Testing nine moments of two boson modes

The a are boson annihilation operators. Does any state have these means?
  (a) ⟨a₁⟩ = 0.1, ⟨a₂⟩ = 0, ⟨a₁²⟩ = −0.1, ⟨a₁†a₁⟩ = 0.3, ⟨a₂†a₁⟩ = 0.6, ⟨a₂†a₂⟩ = 1, ⟨a₂†a₁²⟩ = −0.4, ⟨a₁†a₁a₂⟩ = −0.5, ⟨a₁†a₂†a₁a₂⟩ = 0.2
  (b) ⟨a₁⟩ = 0.3, ⟨a₂⟩ = 0.05, ⟨a₁²⟩ = 0.5, ⟨a₁†a₁⟩ = 1.9, ⟨a₂†a₁⟩ = 0, ⟨a₂†a₂⟩ = 0.05, ⟨a₂†a₁²⟩ = 0.3, ⟨a₁†a₁a₂⟩ = −0.2, ⟨a₁†a₂†a₁a₂⟩ = 0
  (c) ⟨a₁⟩ = 0.2, ⟨a₂⟩ = −0.6, ⟨a₁²⟩ = −0.2, ⟨a₁†a₁⟩ = 0.5, ⟨a₂†a₁⟩ = 0, ⟨a₂†a₂⟩ = 0.9, ⟨a₂†a₁²⟩ = 0.4, ⟨a₁†a₁a₂⟩ = 0, ⟨a₁†a₂†a₁a₂⟩ = 0.1
  (d) ⟨a₁⟩ = 0.8, ⟨a₂⟩ = −0.05, ⟨a₁²⟩ = 0.1, ⟨a₁†a₁⟩ = 1, ⟨a₂†a₁⟩ = −0.2, ⟨a₂†a₂⟩ = 0.05, ⟨a₂†a₁²⟩ = −0.1, ⟨a₁†a₁a₂⟩ = 0, ⟨a₁†a₂†a₁a₂⟩ = 0

(a) For A = x₁ + x₂·a₁† + x₃·a₁ + x₄·a₁†a₂ with real x, every state has ⟨A†A⟩ = xᵀMx ≥ 0. Here Mᵢⱼ is the real part of ⟨Oᵢ†Oⱼ⟩, for the operators O in A. The given means are real, so the adjoint of each operator has the same mean:
  M₁₁ = 1; M₁₂ = ⟨a₁⟩; M₁₃ = ⟨a₁⟩; M₁₄ = ⟨a₂†a₁⟩
  M₂₂ = 1 + ⟨a₁†a₁⟩; M₂₃ = ⟨a₁²⟩; M₂₄ = ⟨a₂⟩ + ⟨a₁†a₁a₂⟩
  M₃₃ = ⟨a₁†a₁⟩; M₃₄ = ⟨a₂†a₁²⟩
  M₄₄ = ⟨a₂†a₂⟩ + ⟨a₁†a₂†a₁a₂⟩
With the given numbers, M = [[1, 0.1, 0.1, 0.6], [0.1, 1.3, −0.1, −0.5], [0.1, −0.1, 0.3, −0.4], [0.6, −0.5, −0.4, 1.2]]. No principal 2 × 2 minor is negative. Completing squares,
  10xᵀMx = (1/3)(x₁ − x₂ + 3x₃ − 4x₄)² + (1/60)(22x₁ − 19x₂ + 20x₄)² + (1/160)(16x₁ + 83x₂)² − (1165/32)x₂².

The squared forms are independent, so a negative coefficient makes xᵀMx negative for some x, and no state has these means. For example, A = 1 − 2a₁ − a₁† − a₁†a₂ demands 2 − 6⟨a₁⟩ + 2⟨a₂⟩ − 2⟨a₂†a₁⟩ + 4⟨a₁²⟩ + 5⟨a₁†a₁⟩ + ⟨a₂†a₂⟩ + 4⟨a₂†a₁²⟩ + 2⟨a₁†a₁a₂⟩ + ⟨a₁†a₂†a₁a₂⟩ ≥ 0, but 2 − 6·0.1 − 2·0.6 + 4·(−0.1) + 5·0.3 + 1 + 4·(−0.4) + 2·(−0.5) + 0.2 = −0.1.

(b) With the given numbers, M = [[1, 0.3, 0.3, 0], [0.3, 2.9, 0.5, −0.15], [0.3, 0.5, 1.9, 0.3], [0, −0.15, 0.3, 0.05]]. Completing squares,
  20xᵀMx = (−3x₂ + 6x₃ + x₄)² + 2(3x₁ + 14x₂ + x₃)² + 2(x₁ − 39x₂)² − 3385x₂².

No state has these means: A = −a₁ + a₁† + 7a₁†a₂ demands 1 + 14⟨a₂⟩ − 2⟨a₁²⟩ + 2⟨a₁†a₁⟩ + 49⟨a₂†a₂⟩ − 14⟨a₂†a₁²⟩ + 14⟨a₁†a₁a₂⟩ + 49⟨a₁†a₂†a₁a₂⟩ ≥ 0, but 1 + 14·0.05 − 2·0.5 + 2·1.9 + 49·0.05 − 14·0.3 + 14·(−0.2) = −0.05.

(c) With the given numbers, M = [[1, 0.2, 0.2, 0], [0.2, 1.5, −0.2, −0.6], [0.2, −0.2, 0.5, 0.4], [0, −0.6, 0.4, 1]]. Completing squares,
  10xᵀMx = (2/5)(5x₁ + x₂ + x₃)² + (2/5)(−3x₂ + 2x₃ + 5x₄)² + 11x₂² + 3x₃².

No square has a negative coefficient, which proves nothing by itself. But the means are those of (1 − 2a₂† − a₁†a₂† − a₁†² + a₂†²)|0⟩, of squared norm 10.

(d) With the given numbers, M = [[1, 0.8, 0.8, −0.2], [0.8, 2, 0.1, −0.05], [0.8, 0.1, 1, −0.1], [−0.2, −0.05, −0.1, 0.05]]. Completing squares,
  20xᵀMx = (−4x₁ − x₂ − 2x₃ + x₄)² + 4(x₁ + 2x₃)² + (3/13)(4x₁ + 13x₂)² − (48/13)x₁².

No state has these means: A = 2 − a₁ − a₁† + 3a₁†a₂ demands 5 − 8⟨a₁⟩ − 6⟨a₂⟩ + 12⟨a₂†a₁⟩ + 2⟨a₁²⟩ + 2⟨a₁†a₁⟩ + 9⟨a₂†a₂⟩ − 6⟨a₂†a₁²⟩ − 6⟨a₁†a₁a₂⟩ + 9⟨a₁†a₂†a₁a₂⟩ ≥ 0, but 5 − 8·0.8 − 6·(−0.05) + 12·(−0.2) + 2·0.1 + 2 + 9·0.05 − 6·(−0.1) = −0.25.